# A lower bound from sets of anticommuting Pauli strings: one C–H σ bond and one lone pair of [HC≡C···H···SiH₃]⁻ with H1 1.06 Å from C2 and 2.75 Å from Si

The reacting complex [HC≡C···H···SiH₃]⁻, with H1 1.06 Å from C2 and 2.75 Å from Si, in a straight line. We keep 4 electrons in 3 localized RHF/cc-pVDZ orbitals, and freeze the other 28. Filled in the mean field: 1 = sp(Si), 2 = σ(H1–C2). Empty: 3 = σ*(H1–C2). Only the repulsion integrals that round to at least 20 millihartree in size are kept, and the mean field of the others is included in h.

H = Σ h_pq E_pq + ½ Σ (pq|rs) (E_pq E_rs − δ_qr E_ps), where E_pq = a†_p↑ a_q↑ + a†_p↓ a_q↓. It is defined by these rounded integrals, in units of 10 millihartree, with h_pq = h_qp and (pq|rs) = (qp|rs) = (rs|pq). Any others are zero.
h11 = −92, h22 = −173, h33 = −77, h12 = −2, h13 = −8, h23 = −5
(11|11) = 40, (11|22) = 22, (11|33) = 25, (22|22) = 72, (22|33) = 65, (33|33) = 67
(13|13) = 2, (23|23) = 15
(11|13) = −2, (11|23) = 3, (22|12) = −2, (22|13) = 6, (22|23) = −2, (33|13) = 6, (33|23) = 3
(12|23) = 2

Proved bounds are rounded outwards, and the gaps between them come from the printed numbers. Means, estimates and other approximate numbers below are rounded one at a time, so a list of them can miss its exact total in the last digit, and one that shows as zero may just be small. The bounds and gains that are used to compare choices come from unrounded coefficients, so a proof with rounded ones can differ from them. Choices that are combined are tuned again together, so their gains do not simply add.

The aim is to bound the lowest energy E with two up and two down electrons from below, mainly by using which terms of H anticommute.

## Pauli strings

Give each spin orbital a qubit, and write a string as its 3 up qubits, a dot and its 3 down qubits. The Jordan–Wigner mapping turns an occupation into (1 − Z)/2, and a hop a†_p a_q + a†_q a_p into (XZ…ZX + YZ…ZY)/2, running from p to q. With fixed numbers of up and down electrons, exchanging X and Y in a half that has an even number of each, as all of ours do, leaves a string's mean unchanged, and so does exchanging the two halves, in a ground state that is even or odd under reversing all spins. So we may add up the coefficients of such equivalent strings, and later use whichever of them is convenient. Then E is the mean, in that ground state, of
−193.75 + 26 ZII·III + 57.5 IZI·III − 38 IIZ·III + 11 ZZI·III + 11.5 ZIZ·III + 10 ZII·ZII + 11 ZII·IZI + 12.5 ZII·IIZ + 25 IZZ·III + 18 IZI·IZI + 32.5 IZI·IIZ + 16.75 IIZ·IIZ − 6 XXI·III + 2 XXI·IZI − 4 XIX·III − 2 XZX·III + 2 XZX·ZII − 6 XZX·IZI − 6 XZX·IIZ − 3 IXX·III − 3 ZXX·III − 3 IXX·ZII + 2 IXX·IZI − 3 IXX·IIZ + 4 XXI·IXX + 2 XZX·XZX + 15 IXX·IXX

Each string P has P² = 1, so 1 ± P = (1 ± P)²/2 is a square. Bounding every string by itself gives E ≥ −193.75 − 332.75 = −526.5.

## A trial state

H is small enough to diagonalize numerically, so we use the ground state and its energy to choose a short trial state, allowing up to nine configurations and 36 determinants in all. For an upper bound, mix these configurations, where |220⟩ means a†_1↑ a†_1↓ a†_2↑ a†_2↓ acting on the vacuum, and so on:
φ1 = |220⟩
φ2 = |202⟩
The determinant |220⟩ has the energy −2·92 − 2·173 + 40 + 72 + 4·22 = −330. By the Slater–Condon rules, the lower triangle of ⟨φi|H + 330|φj⟩ is
φ1: 0
φ2: 15, 195
Take ψ = 50 φ1 − 4 φ2. Then ⟨ψ|H + 330|ψ⟩ = −2880 and ⟨ψ|ψ⟩ = 2516, so E ≤ −330 − 2880/2516 ≤ −331.14.

## Using the numbers of electrons

A term c P wastes |c| + c ⟨P⟩, which we work out, like the later slacks and sums of squares, from unrounded means. In ψ, the strings with only Z waste about 134.7, and the others waste 60.6. But the numbers of electrons are fixed, so
M↑ = 1 + ZII·III + IZI·III + IIZ·III
is zero. So we can add ½ (M B + B M) for any B, which is the product M B without the pairs of strings that anticommute. Each string in B adds its coefficient to all its products with a single Z, so it can reduce several of them at once. We can also subtract a product (1 ± P)(1 ± P′) of commuting strings, which is a square, and wastes little if one factor nearly vanishes in ψ. We let B have a constant, each single Z and each hop with a nonzero (pq|rr), and allow every product in which P and P′ are single Z, or are ZZ that share a Z. We expect good multiples to cancel the strings whose signs are wrong for ψ, and to leave large ones with the right sign, as the next step will need those. To find the multiples, we don't use ψ, but look ahead, and tune them for a high bound together with sets of anticommuting strings of any size, with a small penalty on the products. We keep those multiples throughout, though others may suit single strings or pairs better. With multiples that were tuned numerically, together with anticommuting sets, adding
M↑ (18.25 − 1.5 ZII·III − 9.5 IZI·III + 20.25 IIZ·III − 7.5 III·ZII − 18 III·IZI − 5 III·IIZ + 1.5 XZX·III + 0.5 III·XZX + 3 III·IXX)
and subtracting
2.5(1 + ZII·III)(1 + III·ZII) + 2.25(1 − IIZ·III)(1 − III·IIZ) + 9.5(1 + IZZ·III)(1 + IZI·IIZ)
leaves the constant −180.5 and these strings.

| string | coefficient | mean in ψ |
| --- | --- | --- |
| ZII·III | 30.25 | −1.00 |
| IZI·III | 48.25 | −0.99 |
| ZIZ·III | 30.25 | −0.99 |
| ZII·IZI | −14.5 | 0.99 |
| IZZ·III | 26.25 | −1.00 |
| XXI·III | −6 | 0.00 |
| XXI·IZI | 2 | 0.00 |
| XIX·III | −2.5 | 0.00 |
| XZX·ZII | 2.5 | 0.00 |
| XZX·IZI | −5.5 | 0.00 |
| XZX·IIZ | −5.5 | 0.00 |
| ZXX·III | −3 | 0.00 |
| IXX·IZI | 5 | 0.00 |
| XXI·IXX | 4 | 0.00 |
| XZX·XZX | 2 | 0.00 |
| IXX·IXX | 15 | −0.16 |

The products waste about 0.1. Now the strings with only Z waste about 1.2 and the others 50.6, and bounding each by itself gives E ≥ −180.5 − 202.5 = −383.

## Pairs of anticommuting strings

Two strings anticommute when the number of places at which they have different letters, neither of them I, is odd. If all the strings in A = Σ c P anticommute with each other, their cross terms cancel and A² = Σ c². So for any r ≥ √(Σ c²), r + A ≥ (r + A)²/2r ≥ 0, and the whole set costs r in place of Σ |c|. We take r to be that root, rounded up. A small term x that joins a large term z then adds only about x²/2z. So we expect a string whose mean is small to do best with a partner that is large and already has the right sign. A large string can be divided among several sets, and it is best divided in proportion to the sizes of its partners.

Searching numerically through the 90 inequivalent pairs for the best bound, and then dropping any that add little, gives these.

| set | r | slack in ψ |
| --- | --- | --- |
| 7.9 ZIZ·III − 3.5 XXI·III | 8.65 | 0.85 |
| −5.5 ZII·IZI − 2.5 XXI·III | 6.05 | 0.62 |
| 4.5 ZIZ·III + 2 XXI·IZI | 4.93 | 0.49 |
| 6.3 IZZ·III − 2.5 YIY·III | 6.78 | 0.48 |
| 6.3 IZZ·III + 2.5 XZX·ZII | 6.78 | 0.48 |
| 13.65 IZZ·III − 5.5 XZX·IZI | 14.72 | 1.07 |
| 22.15 ZII·III − 5.5 XZX·IIZ | 22.83 | 0.68 |
| 6.7 ZIZ·III − 3 ZXX·III | 7.35 | 0.74 |
| 11.15 ZIZ·III + 5 IYY·IZI | 12.22 | 1.21 |
| 8.1 ZII·III + 2 XZX·XZX | 8.35 | 0.25 |
| −9 ZII·IZI + 4 IYY·XXI | 9.85 | 0.96 |
| 48.25 IZI·III + 15 IYY·IYY | 50.53 | 0.51 |

Hence E ≥ −180.5 − 8.65 − 6.05 − 4.93 − 6.78 − 6.78 − 14.72 − 22.83 − 7.35 − 12.22 − 8.35 − 9.85 − 50.53 = −339.54.

## Larger sets

The same square shows that the means of anticommuting strings obey the uncertainty relation Σ ⟨P⟩² ≤ 1. The bound above, with its best shares, would be reached if each string had the mean −c/r of its set, or ±1 outside any set. A larger set can help only if those means break the relation. Repeat the numerical search, with sets of any size. Its result includes seven larger sets. The table has the three with the largest r, and for comparison four random sets, cut to their three largest strings. The last column is what each would add alone to the pairs' bound (computed, not proved).

| source | strings | means that reach the bound | their sum of squares | the same sum in ψ | gain |
| --- | --- | --- | --- | --- | --- |
| the search | IZI·III, XXI·III, IYY·IZI, IYY·XXI, IYY·IYY | −0.95, 0.41, −0.41, −0.41, −0.30 | 1.50 | 1.00 | 3.2 |
| the search | ZIZ·III, XXI·III, ZXX·III | −0.91, 0.41, 0.41 | 1.17 | 0.97 | 0.8 |
| the search | IZZ·III, XXI·III, XZX·IIZ, XZX·XZX | −0.93, 0.41, 0.24, −0.24 | 1.14 | 1.00 | 0.2 |
| random | ZIZ·III, IXX·IZI, IYY·IXX | −0.91, −0.41, −0.30 | 1.09 | 1.00 | 0.5 |
| random | ZII·IZI, XXI·III, IYY·XXI | 0.91, 0.41, −0.41 | 1.17 | 0.97 | 1.0 |
| random | XXI·IZI, ZII·XZX, III·ZYY | −0.41, −0.37, 0.41 | 0.47 | 0.00 | 0.0 |
| random | XZX·IZI, IXX·IZI, IYY·IYY | 0.37, −0.41, −0.30 | 0.39 | 0.03 | 0.0 |

In full, that search gives these sets.

| set | r | slack in ψ |
| --- | --- | --- |
| 14.2 ZII·III − 0.6 XXI·III − 2.5 YIY·III | 14.44 | 0.24 |
| 16.05 ZII·III − 0.7 XXI·III − 2.8 XZX·IZI | 16.31 | 0.26 |
| 30.25 ZIZ·III − 1.3 XXI·III − 3 ZXX·III | 30.43 | 0.56 |
| 17.75 IZZ·III − 0.8 XXI·III − 5.5 XZX·IIZ + 1.4 XZX·XZX | 18.66 | 0.91 |
| 8.5 IZZ·III + 0.7 XXI·IZI + 2.5 XZX·ZII + 0.5 XXI·IXX + 0.6 XZX·YZY | 8.93 | 0.43 |
| −14.5 ZII·IZI − 0.6 XXI·III − 2.7 XZX·IZI + 1.3 IZI·XXI + 1.2 IZI·IYY + 0.8 IYY·YYI + 3.5 IYY·IXX | 15.3 | 0.43 |
| 48.25 IZI·III − 2 XXI·III + 3.8 IYY·IZI + 2.7 IYY·XXI + 11.5 IYY·IYY | 49.87 | 0.41 |

Hence E ≥ −180.5 − 14.44 − 16.31 − 30.43 − 18.66 − 8.93 − 15.3 − 49.87 = −334.44.

## Result

So −334.44 ≤ E ≤ −331.14 is proved for this Hamiltonian. The window is 3.30 wide (about 33 millihartree). Diagonalizing in floating point gives E ≈ −331.20, which isn't part of the proof.

# The same method for one C–H σ bond and one lone pair of [HC≡C···H···SiH₃]⁻ with H1 1.09 Å from C2 and 2.16 Å from Si

The reacting complex [HC≡C···H···SiH₃]⁻, with H1 1.09 Å from C2 and 2.16 Å from Si, in a straight line. We keep 4 electrons in 3 localized RHF/cc-pVDZ orbitals, and freeze the other 28. Filled in the mean field: 1 = sp(Si), 2 = σ(H1–C2). Empty: 3 = σ*(H1–C2). Only the repulsion integrals that round to at least 20 millihartree in size are kept, and the mean field of the others is included in h.

H = Σ h_pq E_pq + ½ Σ (pq|rs) (E_pq E_rs − δ_qr E_ps), where E_pq = a†_p↑ a_q↑ + a†_p↓ a_q↓. It is defined by these rounded integrals, in units of 10 millihartree, with h_pq = h_qp and (pq|rs) = (qp|rs) = (rs|pq). Any others are zero.
h11 = −106, h22 = −179, h33 = −82, h12 = −10, h13 = −14, h23 = −7
(11|11) = 42, (11|22) = 27, (11|33) = 32, (22|22) = 71, (22|33) = 64, (33|33) = 66
(13|13) = 4, (23|23) = 14
(11|12) = 2, (11|13) = −2, (11|23) = 5, (22|13) = 9, (22|23) = −3, (33|13) = 9, (33|23) = 4
(12|23) = 3

The aim is to bound the lowest energy E with two up and two down electrons from below, mainly by using which terms of H anticommute.

## Pauli strings

Give each spin orbital a qubit, and write a string as its 3 up qubits, a dot and its 3 down qubits. With fixed numbers of up and down electrons, exchanging X and Y in a half that has an even number of each, as all of ours do, leaves a string's mean unchanged, and so does exchanging the two halves, in a ground state that is even or odd under reversing all spins. So we may add up the coefficients of such equivalent strings, and later use whichever of them is convenient. Then E is the mean, in that ground state, of
−208.25 + 28 ZII·III + 59.5 IZI·III − 38 IIZ·III + 13.5 ZZI·III + 14 ZIZ·III + 10.5 ZII·ZII + 13.5 ZII·IZI + 16 ZII·IIZ + 25 IZZ·III + 17.75 IZI·IZI + 32 IZI·IIZ + 16.5 IIZ·IIZ − 18 XXI·III − 2 XXI·ZII − 6 XIX·III − 6 XZX·III + 2 XZX·ZII − 9 XZX·IZI − 9 XZX·IIZ − 3 IXX·III − 5 ZXX·III − 5 IXX·ZII + 3 IXX·IZI − 4 IXX·IIZ + 6 XXI·IXX + 4 XZX·XZX + 14 IXX·IXX

Bounding every string by itself gives E ≥ −208.25 − 380.25 = −588.5.

## A trial state

H is small enough to diagonalize numerically, so we use the ground state and its energy to choose a short trial state, allowing up to nine configurations and 36 determinants in all. For an upper bound, mix these configurations, where |220⟩ means a†_1↑ a†_1↓ a†_2↑ a†_2↓ acting on the vacuum, and so on:
φ1 = |220⟩
φ2 = |202⟩
The determinant |220⟩ has the energy −2·106 − 2·179 + 42 + 71 + 4·27 = −349. By the Slater–Condon rules, the lower triangle of ⟨φi|H + 349|φj⟩ is
φ1: 0
φ2: 14, 201
Take ψ = 50 φ1 − 3 φ2. Then ⟨ψ|H + 349|ψ⟩ = −2391 and ⟨ψ|ψ⟩ = 2509, so E ≤ −349 − 2391/2509 ≤ −349.95.

## Using the numbers of electrons

A term c P wastes |c| + c ⟨P⟩, which we work out, like the later slacks and sums of squares, from unrounded means. In ψ, the strings with only Z waste about 144.2, and the others waste 94.3. But the numbers of electrons are fixed, so
M↑ = 1 + ZII·III + IZI·III + IIZ·III
is zero. So we can add ½ (M B + B M) for any B, which is the product M B without the pairs of strings that anticommute. With multiples that were tuned numerically, together with anticommuting sets, adding
M↑ (33.5 − 1.5 ZII·III − 12 IZI·III + 14.25 IIZ·III − 1.75 III·ZII − 17.75 III·IZI − 14.25 III·IIZ + 5.5 XZX·III + 0.5 III·XZX + 4 III·IXX)
and subtracting
8.75(1 + ZII·III)(1 + III·ZII) + 2.25(1 − IIZ·III)(1 − III·IIZ)
leaves the constant −185 and these strings.

| string | coefficient | mean in ψ |
| --- | --- | --- |
| ZII·III | 40.75 | −1.00 |
| IZI·III | 63.25 | −0.99 |
| ZIZ·III | 26.75 | −0.99 |
| ZII·IZI | −6 | 0.99 |
| IZZ·III | 27.25 | −1.00 |
| XXI·III | −18 | 0.00 |
| XXI·ZII | −2 | 0.00 |
| XIX·III | −0.5 | 0.00 |
| XZX·ZII | 2.5 | 0.00 |
| XZX·IZI | −8.5 | 0.00 |
| XZX·IIZ | −8.5 | 0.00 |
| IXX·III | 1 | 0.00 |
| ZXX·III | −5 | 0.00 |
| IXX·ZII | −1 | 0.00 |
| IXX·IZI | 7 | 0.00 |
| XXI·IXX | 6 | 0.00 |
| XZX·XZX | 4 | 0.00 |
| IXX·IXX | 14 | −0.12 |

The products waste about 0.0. Now the strings with only Z waste about 0.7 and the others 76.3, and bounding each by itself gives E ≥ −185 − 242 = −427.

## Pairs of anticommuting strings

Searching numerically through the 114 inequivalent pairs for the best bound, and then dropping any that add little, gives these.

| set | r | slack in ψ |
| --- | --- | --- |
| 16.2 ZII·III − 8.3 XXI·III | 18.21 | 2.01 |
| 12.95 ZIZ·III − 6.6 XXI·III | 14.54 | 1.68 |
| −6 ZII·IZI − 3.1 XXI·III | 6.76 | 0.80 |
| 4.2 IZZ·III − 2 XXI·ZII | 4.66 | 0.46 |
| 5.2 IZZ·III + 2.5 XZX·ZII | 5.77 | 0.57 |
| 17.85 IZZ·III − 8.5 XZX·IZI | 19.78 | 1.93 |
| 16.75 ZII·III − 8.5 XZX·IIZ | 18.79 | 2.04 |
| 2 ZIZ·III + IYY·III | 2.24 | 0.25 |
| 9.8 ZIZ·III − 5 ZXX·III | 11.01 | 1.28 |
| 2 ZIZ·III − IYY·ZII | 2.24 | 0.25 |
| 16.4 IZI·III + 7 IYY·IZI | 17.84 | 1.56 |
| 7.8 ZII·III + 4 XZX·XZX | 8.77 | 0.97 |
| 14.1 IZI·III + 6 IYY·XXI | 15.33 | 1.33 |
| 32.75 IZI·III + 14 IYY·IYY | 35.62 | 1.43 |

That leaves, outside any set,
−0.5 XIX·III
whose sizes add up to 0.5, with a slack of about 0.50 in ψ.
Hence E ≥ −185 − 18.21 − 14.54 − 6.76 − 4.66 − 5.77 − 19.78 − 18.79 − 2.24 − 11.01 − 2.24 − 17.84 − 8.77 − 15.33 − 35.62 − 0.5 = −367.06.

## Larger sets

Repeat the numerical search, with sets of any size. Its result includes nine larger sets. The table has the three with the largest r, and for comparison four random sets, cut to their three largest strings. The last column is what each would add alone to the pairs' bound (computed, not proved).

| source | strings | means that reach the bound | their sum of squares | the same sum in ψ | gain |
| --- | --- | --- | --- | --- | --- |
| the search | IZI·III, XXI·III, IYY·IZI, IYY·XXI, IYY·IYY | −0.92, 0.45, −0.39, −0.39, −0.39 | 1.51 | 1.00 | 7.3 |
| the search | ZII·III, XXI·III, XZX·IZI | −0.89, 0.45, 0.43 | 1.19 | 1.00 | 1.2 |
| the search | IZZ·III, XXI·III, XZX·IIZ, XZX·XZX | −0.90, 0.45, 0.45, −0.45 | 1.43 | 1.00 | 1.2 |
| random | ZII·III, XXI·ZII, XZX·IZI | −0.89, 0.43, 0.43 | 1.16 | 1.00 | 0.2 |
| random | ZIZ·III, ZXX·III, XXI·IXX | −0.89, 0.45, −0.39 | 1.15 | 0.99 | 0.8 |
| random | ZII·IZI, XZX·IZI, III·XXI | 0.89, 0.43, 0.45 | 1.19 | 0.99 | 0.5 |
| random | XXI·III, IZI·IXX, IYY·XXI | 0.45, −0.39, −0.39 | 0.51 | 0.00 | 0.0 |

In full, that search gives these sets.

| set | r | slack in ψ |
| --- | --- | --- |
| 29.25 ZII·III − 3.3 XXI·III − 7 XZX·IZI | 30.26 | 1.01 |
| 4 ZIZ·III − 0.5 XXI·III + IYY·III | 4.16 | 0.19 |
| 20 IZI·III − 2.3 XXI·III − 5 ZXX·III | 20.75 | 0.89 |
| 11.5 ZII·III − 1.3 XXI·III + 2.5 XZX·ZII + 1.2 XZX·XZX | 11.91 | 0.41 |
| 27.25 IZZ·III − 3.1 XXI·III − 8.5 XZX·IIZ + 2.8 XZX·XZX | 28.85 | 1.60 |
| 5.2 IZI·III − 0.9 XXI·ZII − IYY·ZII + 0.5 IXX·XXI | 5.4 | 0.24 |
| −6 ZII·IZI − 1.1 XXI·ZII − 1.5 XZX·IZI − 0.7 III·XXI + 0.7 IZI·IYY + 1.3 IYY·IYY | 6.5 | 0.39 |
| 38.05 IZI·III − 4.2 XXI·III + 3.9 IYY·IZI + 3.4 IYY·XXI + 8 IYY·IYY | 39.45 | 0.72 |
| 22.75 ZIZ·III − 2.6 XXI·III + 2.4 IYY·IZI + 2.1 IYY·XXI + 4.7 IYY·IYY | 23.6 | 0.45 |

That leaves, outside any set,
−0.5 XIX·III
whose sizes add up to 0.5, with a slack of about 0.50 in ψ.
Hence E ≥ −185 − 30.26 − 4.16 − 20.75 − 11.91 − 28.85 − 5.4 − 6.5 − 39.45 − 23.6 − 0.5 = −356.38.

## Result

So −356.38 ≤ E ≤ −349.95 is proved for this Hamiltonian. The window is 6.43 wide (about 64 millihartree). Diagonalizing in floating point gives E ≈ −350.09, which isn't part of the proof.

# The same method for 4 electrons in 3 orbitals of [HC≡C···H···SiH₃]⁻ with H1 1.45 Å from C2 and 1.58 Å from Si

The reacting complex [HC≡C···H···SiH₃]⁻, with H1 1.45 Å from C2 and 1.58 Å from Si, in a straight line. We keep 4 electrons in 3 localized RHF/cc-pVDZ orbitals, and freeze the other 28. Filled in the mean field: 1 = σ(H1–Si), 2 = σ(H1–C2). Empty: 3 = σ*(C2–H1–Si). Only the repulsion integrals that round to at least 20 millihartree in size are kept, and the mean field of the others is included in h.

H = Σ h_pq E_pq + ½ Σ (pq|rs) (E_pq E_rs − δ_qr E_ps), where E_pq = a†_p↑ a_q↑ + a†_p↓ a_q↓. It is defined by these rounded integrals, in units of 10 millihartree, with h_pq = h_qp and (pq|rs) = (qp|rs) = (rs|pq). Any others are zero.
h11 = −144, h22 = −153, h33 = −89, h12 = −21, h13 = 25, h23 = 1
(11|11) = 53, (11|22) = 32, (11|33) = 47, (22|22) = 62, (22|33) = 44, (33|33) = 55
(12|12) = 2, (13|13) = 10, (23|23) = 8
(11|12) = 2, (11|13) = −5, (11|23) = −7, (22|12) = 3, (22|13) = −10, (22|23) = 9, (33|12) = 5, (33|13) = −12, (33|23) = −4
(12|13) = −4, (13|23) = 2

The aim is to bound the lowest energy E with two up and two down electrons from below, mainly by using which terms of H anticommute.

## Pauli strings

Give each spin orbital a qubit, and write a string as its 3 up qubits, a dot and its 3 down qubits. With fixed numbers of up and down electrons, exchanging X and Y in a half that has an even number of each, as all of ours do, leaves a string's mean unchanged, and so does exchanging the two halves, in a ground state that is even or odd under reversing all spins. So we may add up the coefficients of such equivalent strings, and later use whichever of them is convenient. Then E is the mean, in that ground state, of
−230.5 + 44.5 ZII·III + 51 IZI·III − 20.5 IIZ·III + 15 ZZI·III + 18.5 ZIZ·III + 13.25 ZII·ZII + 16 ZII·IZI + 23.5 ZII·IIZ + 18 IZZ·III + 15.5 IZI·IZI + 22 IZI·IIZ + 13.75 IIZ·IIZ − 29 XXI·III − 3 XXZ·III − 2 XXI·ZII − 3 XXI·IZI − 5 XXI·IIZ + 10 XIX·III + 13 XZX·III + 5 XZX·ZII + 10 XZX·IZI + 12 XZX·IIZ − 3 IXX·III + 3 ZXX·III + 7 IXX·ZII − 9 IXX·IZI + 4 IXX·IIZ + 2 XXI·XXI − 8 XXI·XZX + 10 XZX·XZX + 4 XZX·IXX + 8 IXX·IXX

Bounding every string by itself gives E ≥ −230.5 − 421.5 = −652.

## A trial state

H is small enough to diagonalize numerically, so we use the ground state and its energy to choose a short trial state, allowing up to nine configurations and 36 determinants in all. For an upper bound, mix these configurations, where |220⟩ means a†_1↑ a†_1↓ a†_2↑ a†_2↓ acting on the vacuum, and so on:
φ1 = |220⟩
φ2 = |022⟩
φ3 = |202⟩
The determinant |220⟩ has the energy −2·144 − 2·153 + 53 + 62 + 4·32 − 2·2 = −355. By the Slater–Condon rules, the lower triangle of ⟨φi|H + 355|φj⟩ is
φ1: 0
φ2: 10, 148
φ3: 8, 2, 165
Take ψ = 20 φ1 − φ2 − φ3. Then ⟨ψ|H + 355|ψ⟩ = −403 and ⟨ψ|ψ⟩ = 402, so E ≤ −355 − 403/402 ≤ −356.00.

## Using the numbers of electrons

A term c P wastes |c| + c ⟨P⟩, which we work out, like the later slacks and sums of squares, from unrounded means. In ψ, the strings with only Z waste about 147.8, and the others waste 148.2. But the numbers of electrons are fixed, so
M↑ = 1 + ZII·III + IZI·III + IIZ·III
is zero. So we can add ½ (M B + B M) for any B, which is the product M B without the pairs of strings that anticommute. With multiples that were tuned numerically, together with anticommuting sets, adding
M↑ (15.5 − 8.5 ZII·III − 6.5 IZI·III + 8.25 IIZ·III − 13.25 III·ZII − 11.75 III·IZI − 10.25 III·IIZ + 3 XXI·III − 3 XZX·III − 3 IXX·III + 5 III·XXI − 10 III·XZX + 6 III·IXX)
and subtracting
3.75(1 + IZI·III)(1 + III·IZI) + 3.5(1 − IIZ·III)(1 − III·IIZ)
leaves the constant −229 and these strings.

| string | coefficient | mean in ψ |
| --- | --- | --- |
| ZII·III | 38.25 | −1.00 |
| IZI·III | 40.75 | −1.00 |
| ZIZ·III | 18.25 | −1.00 |
| ZII·IZI | −9 | 0.99 |
| IZZ·III | 19.75 | −1.00 |
| XXI·III | −21 | 0.00 |
| XXI·ZII | 3 | 0.00 |
| XXI·IZI | 2 | 0.00 |
| XIX·III | 7 | 0.00 |
| XZX·ZII | −5 | 0.00 |
| XZX·IIZ | 2 | 0.00 |
| IXX·ZII | 13 | 0.00 |
| IXX·IZI | −3 | 0.00 |
| IXX·IIZ | 10 | 0.00 |
| XXI·XXI | 2 | 0.00 |
| XXI·XZX | −8 | 0.00 |
| XZX·XZX | 10 | −0.10 |
| XZX·IXX | 4 | 0.00 |
| IXX·IXX | 8 | −0.10 |

The products waste about 0.1. Now the strings with only Z waste about 0.7 and the others 96.2, and bounding each by itself gives E ≥ −229 − 224 = −453.

## Pairs of anticommuting strings

Searching numerically through the 139 inequivalent pairs for the best bound, and then dropping any that add little, gives these.

| set | r | slack in ψ |
| --- | --- | --- |
| 21.75 ZII·III − 15.8 XXI·III | 26.89 | 5.25 |
| 7.2 ZIZ·III − 5.2 XXI·III | 8.89 | 1.73 |
| 4.1 IZZ·III + 3 XXI·ZII | 5.09 | 1.01 |
| 2.7 IZZ·III + 2 XXI·IZI | 3.37 | 0.68 |
| 9.6 ZII·III + 7 YIY·III | 11.89 | 2.34 |
| 6.9 ZII·III − 5 XZX·ZII | 8.53 | 1.66 |
| 15.55 IZI·III + 13 IYY·ZII | 20.27 | 4.80 |
| 3.6 IZI·III − 3 IYY·IZI | 4.69 | 1.11 |
| 12 IZI·III + 10 IYY·IIZ | 15.63 | 3.69 |
| 2.7 IZZ·III + 2 XXI·XXI | 3.37 | 0.69 |
| 9.6 IZI·III − 8 YYI·XZX | 12.5 | 2.95 |
| −9 ZII·IZI + 6.6 XZX·XZX | 11.17 | 1.60 |
| 4.7 IZZ·III + 3.4 XZX·XZX | 5.81 | 0.80 |
| 5.55 IZZ·III + 4 XZX·IXX | 6.85 | 1.33 |
| 11.05 ZIZ·III + 8 IYY·IXX | 13.65 | 1.86 |

That leaves, outside any set,
2 XZX·IIZ
whose sizes add up to 2, with a slack of about 2.00 in ψ.
Hence E ≥ −229 − 26.89 − 8.89 − 5.09 − 3.37 − 11.89 − 8.53 − 20.27 − 4.69 − 15.63 − 3.37 − 12.5 − 11.17 − 5.81 − 6.85 − 13.65 − 2 = −389.6.

## Larger sets

Repeat the numerical search, with sets of any size. Its result includes eight larger sets. The table has the three with the largest r, and for comparison four random sets, cut to their three largest strings. The last column is what each would add alone to the pairs' bound (computed, not proved).

| source | strings | means that reach the bound | their sum of squares | the same sum in ψ | gain |
| --- | --- | --- | --- | --- | --- |
| the search | ZII·III, XXI·III, XZX·ZII, XZX·XXI, XZX·XZX | −0.81, 0.59, 0.59, 0.64, −0.59 | 2.10 | 1.00 | 9.1 |
| the search | IZI·III, XXI·III, IYY·ZII, IYY·XZX | −0.77, 0.59, −0.64, −0.59 | 1.69 | 0.99 | 5.1 |
| the search | IZZ·III, XXI·III, YIY·III | −0.81, 0.59, −0.59 | 1.34 | 0.99 | 0.8 |
| random | XXI·III, IYY·ZII, XZX·XXI | 0.59, −0.64, 0.64 | 1.17 | 0.00 | 0.2 |
| random | XXI·ZII, IYY·ZII, III·XIX | −0.59, −0.64, −0.59 | 1.10 | 0.00 | 0.1 |
| random | ZII·XZX, YZY·YYI, XZX·YZY | 0.59, 0.64, −0.59 | 1.10 | 0.01 | 0.1 |
| random | IIZ·IXX, YZY·XXI, IXX·IYY | −0.64, 0.64, −0.59 | 1.17 | 0.01 | 0.2 |

In full, that search gives these sets.

| set | r | slack in ψ |
| --- | --- | --- |
| 19.75 IZZ·III − 3.5 XXI·III + 7 YIY·III | 21.25 | 1.60 |
| 29.45 ZII·III − 5.2 XXI·III − 3.7 XZX·ZII − 5.9 XZX·XXI + 6.1 XZX·XZX | 31.31 | 1.40 |
| −9 ZII·IZI + 3 XXI·ZII − 1.3 XZX·ZII − 1.8 III·XXI + 4 ZII·IYY − 2.1 YYI·XZX + 2.1 YZY·XZX | 10.95 | 1.83 |
| 8.8 ZII·III − 1.6 XXI·III + 2 XZX·IIZ + 1.8 XZX·XZX + 0.6 XZX·IXX | 9.36 | 0.42 |
| 22.25 IZI·III − 4.1 XXI·III + 9 IYY·ZII + 1.5 IYY·XZX | 24.4 | 2.26 |
| 10.75 ZIZ·III + 2 XXI·IZI + 3.7 IYY·IIZ + 2 XXI·XXI + 0.7 IYY·YZY + 2.4 IXX·IYY | 11.98 | 1.05 |
| 7.5 ZIZ·III − 1.4 XXI·III − 3 IYY·IZI + 1.7 IYY·IXX | 8.38 | 0.75 |
| 18.5 IZI·III − 3.4 XXI·III + 6.3 IYY·IIZ + 1.2 IYY·XZX + 3.9 IYY·IXX | 20.26 | 1.46 |

Hence E ≥ −229 − 21.25 − 31.31 − 10.95 − 9.36 − 24.4 − 11.98 − 8.38 − 20.26 = −366.89.

## Result

So −366.89 ≤ E ≤ −356.00 is proved for this Hamiltonian. The window is 10.89 wide (about 109 millihartree). Diagonalizing in floating point gives E ≈ −356.06, which isn't part of the proof.